Gap of a frustration-free condensate with 4 modes

N bosons with annihilators a, b, c, d have the Hamiltonian H/N, where H = B₁†B₁ + B₂†B₂ + B₃†B₃ + 2B₄†B₄ + B₅†B₅ and
B₁ = a² − ac
B₂ = 2ab − ad
B₃ = ad − 2b²
B₄ = ad − 2c²
B₅ = 4bc − d²
Bound the least nonzero level Δ as N → ∞.

All bounds are rounded outwards (lower ones down, upper ones up). The percentage width comes from the printed bounds.

H is a sum of positive terms hᵢⱼ, one for each pair of particles. On monomials in the creation operators it acts by differentiation, and is an integer matrix. Two particles: H = [[2,−1], [−2,1]] on a²,ac; H = [[4,−2,0,0], [−2,4,−4,−8], [0,−2,8,0], [0,−4,0,16]] on ab,ad,b²,c²; H = [[16,−8], [−4,2]] on bc,d²; and H = 0 on any other pair. So a pair term has norm at most 18.398.

Upper bounds. A condensate φ on which every B vanishes has zero energy. Move one boson to an eigenvector of the weighted sum of ∇B∇Bᵀ/|φ|². That state is an eigenstate of H/N up to an error of order 1/√N, so each nonzero eigenvalue x is at least Δ. For example, by amplitudes a:b:c:d,
1:1:1:2 has [[13,−8,−17,6], [−8,36,16,−22], [−17,16,49,−24], [6,−22,−24,20]]/7, x(49x³ − 826x² + 3124x − 2604) = 0, so Δ ≤ 1.171.

Lower bounds. H² sums products of pair terms that coincide (≥ 0), share one particle (T) or are disjoint (R ≥ 0). If T + tR ≥ κH for n particles and some fixed t, averaging over the n-subsets of N particles gives T + tR(n − 3)/(N − 3) ≥ κH(N − 2)/(n − 2). For large N the left side is at most H², so Δ ≥ κ/(n − 2). For n = 3, κ is the least generalized eigenvalue away from the zero mode. On the classes of connected states on which H acts:
the 18 states connected to a³: κ = −16.29
bcd,d³: H = [[16,−24], [−4,6]], T = [[64,−96], [−16,24]], κ = 4
That proves nothing.

Lower bounds on Δ as n grows. Knabe's version uses only the n-particle gap ε and the pair term's norm, and the other columns are κ/(n − 2):
n | largest matrix | gap ε of H ≥ | Knabe (ε − 18.398)/(n − 2) | t = 0 | t = 1 | t = 100 | seconds
3 | 18 | 0.2755 | none | fails (≈ −16) | fails (≈ −16) | fails (≈ −16) | 0.01
4 | 35 | 0.2488 | none | fails (≈ −13) | fails (≈ −7.6) | fails (≈ −7.0) | 0.02
5 | 56 | 0.8162 | none | fails (≈ −8.1) | fails (≈ −4.7) | 0.653 | 0.03
7 | 120 | 2.889 | none | fails (≈ −4.2) | fails (≈ −2.2) | 1.091 | 0.04
10 | 286 | 7.913 | none | fails (≈ −2.1) | fails (≈ −0.55) | 1.131 | 0.2

So 1.131 ≤ Δ ≤ 1.171, a width of 3.4% of the upper bound. A worst state (uncertified) at n = 10, t = 100 has mean composition 21:13:13:53%, against 14.3:14.3:14.3:57.1% for the best condensate above.